A donor in a parabolic well and a parallel magnetic field

The confinement has ω_x = 1, and B = 0.5 lies along z. In effective atomic units and without spin, H = ½(p + A)² + ½x² − 1/r, with A = (0, ½x, 0). Enclose E, the lowest level with even parity under (x, y) → (−x, −y) and odd parity under z → −z, in the 3D continuum.

Bounds, including intermediate ones, are rounded outwards (lower ones down, upper ones up), and each ε up to which W ≥ 0 is proved is rounded down. Gaps and percentages come from the printed numbers.

Expanded, H = H₀ − 1/r with H₀ = ½p² + 0.625x² + ½x p_y. Its normal modes have Ω⁴ − 1.25Ω² = 0, or Ω = 0 and 1.118, and motion along z is free. So its spectrum in the sector starts at E₀ ≈ 0.5590.

By the diamagnetic inequality in the half-space z > 0, 0.265(p + A)² − 1/r ≥ −0.125/0.53. The rest of H is at least 0.3623, so E ≥ 0.1264. Giving 0.27p² to the attraction puts its level n = 2 at −0.125/0.54. Then H₀ − 0.27p² has Ω⁴ − 0.575Ω² = 0, or Ω = 0 and 0.7583, so it's at least 0.3791. Together, E ≥ 0.1476. From above, the trial function r e^(−λr) with nℓ, m = 2p, 0 has ⟨H⟩ = 0.5λ² − 0.5λ + 0.9375/λ², and λ = 1.3 gives E ≤ 0.7498.

To prove E ≥ ε, show that H − ε has no negative eigenvalue. For a share t of the kinetic energy, write H − ε = [t(p² + λ²)/2 − 1/r] + W. The bracket is diagonal in the Sturmians, which are Coulomb functions with the common exponent λ and ⟨1/r⟩ = 1. Its entries are tλn − 1, with n = radial nodes + ℓ + 1, so only the first few are negative. If W ≥ 0, then W ≥ WP(PWP)⁻¹PW for any projector P (Aronszajn), and with P on a few Sturmians that leaves a finite matrix. For one function φ, with w = ⟨s, Wφ⟩ on each Sturmian s, the determinant changes sign, so that one negative eigenvalue is lifted, if ⟨φ, Wφ⟩ + Σw²/(tλn − 1) < 0. Sturmians left out of a table have w = 0.

Take t = 0.26, λ = 1.5 and ε = 0.18. Then H₀ − 0.13p² has Ω⁴ − 0.925Ω² = 0, or Ω = 0 and 0.96177, so it's at least 0.48088. That is at least ε + tλ²/2 = 0.4725, so W ≥ 0. For the single Sturmian φ with nℓ, m = 2p, 0,
  Wφ = [2.22/r − 1.305 + 0.625x² + ½x p_y]φ.
The table has each operator's element between s and φ at λ = 1. By scaling, w is their sum with the weights −1.305/1.5 = −0.87, 0.625/1.5³ ≈ 0.185185 and 0.5/1.5 ≈ 0.333333, plus 2.22 for s = φ.
s (nℓ, m) | overlap | x² | x p_y | w | tλn − 1 | w²/(tλn − 1)
2p, 0 | 2 | 3 | 0 | 1.036 | −0.22 | −4.879
3p, 0 | −1 | −9/2 | 0 | 0.03667 | 0.17 | 0.0079
4p, 0 | 0 | 9√10/10 | 0 | 0.5270 | 0.56 | 0.4959
4f, 2 | 0 | 2√3 | √3/2 | 0.9302 | 0.56 | 1.545
4f, 0 | 0 | −6√10/5 | 0 | −0.7027 | 0.56 | 0.8818
4f, −2 | 0 | 2√3 | −√3/2 | 0.3528 | 0.56 | 0.2223
5p, 0 | 0 | −3√5/10 | 0 | −0.1242 | 0.95 | 0.01624
5f, 2 | 0 | −√6/2 | 0 | −0.2268 | 0.95 | 0.05415
5f, 0 | 0 | 3√5/5 | 0 | 0.2485 | 0.95 | 0.06500
5f, −2 | 0 | −√6/2 | 0 | −0.2268 | 0.95 | 0.05415
The last column and ⟨φ, Wφ⟩ = 1.036 add up to −0.50 < 0. That lifts the bracket's only negative entry, so E ≥ 0.18.

Now P takes all Sturmians with n ≤ N. The upper bound is Rayleigh–Ritz's in the same shells, with its own λ, and both are checked in interval arithmetic.
N | functions | λ | t | lower | upper | gap/binding | seconds, given λ
2 | 1 | 1.6 | 0.23 | 0.19 | 0.75 | 2.8 | 0.03
3 | 2 | 1.2 | 0.32 | 0.23 | 0.70 | 2.3 | 0.03
4 | 6 | 1.7 | 0.18 | 0.24 | 0.48 | 1.2 | 0.03
6 | 19 | 2 | 0.12 | 0.284 | 0.403 | 0.59 | 0.04
8 | 44 | 2 | 0.11 | 0.307 | 0.377 | 0.34 | 0.05
11 | 110 | 2 | 0.098 | 0.332 | 0.365 | 0.16 | 0.1
15 | 280 | 2 | 0.092 | 0.3470 | 0.3575 | 0.052 | 0.5
18 | 489 | 2.5 | 0.06 | 0.3522 | 0.3559 | 0.018 | 1
With E₀ ≈ 0.55902, the binding energy obeys 0.2031 ≤ E₀ − E ≤ 0.2069, and relative gaps use its lower end. The earlier lower bounds fall short of the best upper one by 113% (diamagnetic inequality), 103% (shared kinetic energy) and 87% (one-function projection).

Keeping only the lowest angular momenta, at N = 15 and the same λ, with t searched afresh:
max ℓ | its weight in ψ at N = 18 (uncertified) | lower | upper
1 | 0.7281 | 0.18 | 0.68
3 | 0.1876 | 0.257 | 0.47
5 | 0.0570 | 0.295 | 0.401
7 | 0.0183 | 0.318 | 0.376
9 | 0.0061 | 0.333 | 0.365

At N = 15 and λ = 2, a small t leaves more Sturmians with tλn < 1, and a large t makes W ≥ 0 fail sooner:
t | 1/(tλ) | W ≥ 0 is proved up to ε = | lower
0.009 | 55.6 | 0.5384 | none found
0.02 | 25.0 | 0.5133 | none found
0.05 | 10.0 | 0.4448 | 0.286
0.092 | 5.43 | 0.3486 | 0.3470
0.18 | 2.78 | 0.1462 | 0.146

The best Ritz function's moments (uncertified), with the first trial's in brackets, are ⟨1/r⟩ ≈ 0.377 (0.650), ⟨x²⟩ ≈ 0.448 (0.888), ⟨y²⟩ ≈ 2.93 (0.888), ⟨z²⟩ ≈ 9.87 (2.66) and ⟨L_z⟩ ≈ 0.158 (0).

Other levels, bounded the same way:
sector | level | lower | upper | level − E ≥ | ≤
even m, even in z | 1 | −0.21657 | −0.21655 | −0.57247 | −0.56875
odd m, even in z | 1 | 0.3273 | 0.3353 | −0.0286 | −0.0169

Varying a factor on the confining frequencies:
factor | E₀ | binding at least | at most
0.3 | 0.2915 | 0.21211 | 0.21311
0.7 | 0.4301 | 0.2033 | 0.2075
1 | 0.5590 | 0.2031 | 0.2069